Ground-space overlaps and the gap of a 5-state chain with a matrix-product ground state

On an infinite chain with the states |0⟩, |1⟩, |2⟩, |3⟩, |4⟩, Ω has amplitudes ⋯A(s₁)A(s₂)⋯, where
A(0) = [[2,0,0], [0,−1,0], [0,0,−1]]
A(1) = [[0,1,0], [0,0,1], [1,0,0]]
A(2) = [[0,0,1], [1,0,0], [0,−2,0]]
A(3) = [[0,1,0], [0,0,0], [−1,0,0]]
A(4) = [[0,0,0], [0,0,2], [0,0,0]]
In H = Σhᵢ, each h projects 2 adjacent sites on the kernel of their density matrix in Ω. Bound the bulk gap Δ.

All bounds are rounded outwards (lower ones down, upper ones up). Percentages come from the printed bounds.

The entries of A(s₁)A(s₂) give the 2-site states that occur in Ω:
(1,1): 4|00⟩ + |12⟩ + |21⟩ − |23⟩ + |32⟩
(1,2): 2|01⟩ + 2|03⟩ − |10⟩ − 2|22⟩ − |30⟩
(1,3): 2|02⟩ + |11⟩ + 2|14⟩ − |20⟩ + |31⟩ + 2|34⟩
(2,1): −|02⟩ + |11⟩ − |13⟩ + 2|20⟩ + 2|41⟩ − 2|43⟩
(2,2): |00⟩ − 2|12⟩ + |21⟩ + |23⟩ − 4|42⟩
(2,3): −|01⟩ − 2|04⟩ − |10⟩ + |22⟩ − 2|40⟩
(3,1): −|01⟩ + |03⟩ + 2|10⟩ − 2|22⟩ − 2|30⟩
(3,2): 2|02⟩ + |11⟩ + |13⟩ + 2|20⟩ − |31⟩ − |33⟩
(3,3): |00⟩ + |12⟩ − 2|21⟩ − 4|24⟩ − |32⟩
They span 9 of 25 dimensions. Products of length 2 span all 3×3 matrices and 3 sites have exactly 9 zero-energy states. So on any longer stretch those differ only by their end indices, and Ω is the infinite chain's only one.

Lower bounds. Let εₘ be the least nonzero level of m consecutive terms with open ends. Terms more than 1 apart commute, so their products are ≥ 0, and ‖h‖ ≤ 1. Squaring the block and adding its translates, as Knabe did, then gives Δ ≥ (mεₘ − 1)/(m − 1), which no length below makes positive. A semidefinite program also finds a γ for which H² − γH splits into positive m-term pieces and positive distant products, so Δ ≥ γ.
m | largest matrix | εₘ ≥ | unknowns in the program | γ | seconds
2 | 46 | 0.0348 | 49 | fails (≈ −0.66) | 0.05
3 | 218 | 0.0755 | 2279 | 0.0294 | 5

The transfer map E(X) = ΣA(s)XA(s)ᵀ is [[4,2,1], [1,1,5], [2,4,1]] on X₁₁,X₂₂,X₃₃ and [[−2,1,1], [−2,1,1], [0,−2,−2]] on X₁₂,X₂₃,X₃₁ (likewise transposed). From x²(x − 7)(x² + 3x + 4)²(x² + x − 8) = 0 its top eigenvalue is λ = 7, with left eigenvector L = diag(1, 1, 1) and right R = diag(1, 1, 1). The next in modulus is −3.37, so the correlation length is 1.37.

Inner products of n-site ground states are entries of Eⁿ, here block by block:
E²: [[20,14,15], [15,23,11], [14,12,23]]; [[2,−3,−3], [2,−3,−3], [4,2,2]]
E³: [[124,114,105], [105,97,141], [114,132,97]]; [[2,5,5], [2,5,5], [−12,2,2]]
They fix δ = ‖G_XY G_YZ − G_XYZ‖, where G projects on the zero-energy states of adjacent stretches X, Y, Z. Following Fannes, Nachtergaele and Werner, cover the chain by blocks XY of m terms, s = |X| = |Z| sites apart. Each is at least εₘ(1 − G), and those projectors add up to an operator with gap at least 1 − 2δ. Averaging over the s placements gives Δ ≥ (s/m)εₘ(1 − 2δ):
2+1+2 sites: δ ≤ 0.679, no bound
2+2+2 sites: δ ≤ 0.242, Δ ≥ (2/3)·0.0755·0.516 ≥ 0.0259
Nachtergaele's martingale method instead sorts an excitation by the leftmost site Z at which it leaves the ground space. If YZ has n sites and m terms, X is infinite and δ√n < 1, then Δ ≥ εₘ(1 − δ√n)²/m:
∞+2+1 sites: δ ≤ 0.262, δ√3 ≤ 0.454, Δ ≥ 0.0348·0.546²/2 ≥ 0.00518
∞+3+1 sites: δ ≤ 0.124, δ√4 ≤ 0.248, Δ ≥ 0.0755·0.752²/3 ≥ 0.0142

One site has density matrix [[6,0,0,0,0], [0,3,0,0,2], [0,0,6,0,0], [0,0,0,2,0], [0,2,0,0,4]]/21. A single mode Σₓe^(ikx)(Oₓ − ⟨O⟩)Ω is orthogonal to Ω, so Δ is at most its energy f/S, where f and S are the Fourier sums over all x of ⟨O₀†HOₓ⟩ and of the connected Cₓ = ⟨O₀†Oₓ⟩. The 9 best distinct bounds from the |s⟩⟨t|, with k the best multiple of π/2 or π/3 for each O:
O | ⟨O⟩ | C₀, C₁, C₂ | f | k | S | Δ ≤
|0⟩⟨0| | 2/7 | 10/49, 2/49, 5/343 | 0.1812 − 0.01750 cos k | 0 | 129/392 | 0.498
|0⟩⟨1| | 0 | 1/7, −1/49, 5/1029 | 0.1074 − 0.006237 cos k | π | 65/336 | 0.588
|0⟩⟨2| | 0 | 2/7, 0, −1/147 | 0.220 − 0.0299 cos k | 0 | 215/777 | 0.688
|0⟩⟨3| | 0 | 2/21, −4/147, 4/1029 | 0.0622 − 0.0124 cos k | π | 23/147 | 0.477
|0⟩⟨4| | 0 | 4/21, 4/147, 4/1029 | 0.1808 + (64/7203) cos k | 0 | 0.2500 | 0.759
|2⟩⟨1| | 0 | 1/7, −1/49, 5/1029 | 0.1288 − 0.02097 cos k | π | 65/336 | 0.775
|2⟩⟨2| | 2/7 | 10/49, −1/49, 8/343 | 0.1868 + 0.01694 cos k | π | 268/833 | 0.528
|2⟩⟨3| | 0 | 2/21, −1/147, −3/343 | 0.07216 − 0.006792 cos k | 2π/3 | 0.1192 | 0.634
|4⟩⟨4| | 4/21 | 68/441, −16/441, 80/3087 | 0.1407 − (16/735) cos k | π | 796/2499 | 0.511
Optimizing a plane wave of one tensor that replaces the A's on 1, 2, 3 sites (36, 180, 900 parameters, 4 s) gives Δ ≤ 0.122, 0.0995, 0.0970 at k = π.

So 0.0294 ≤ Δ ≤ 0.0970, a width of 70% of the upper bound. Overlapping blocks reach 27% of the upper bound, and the martingale method 15%.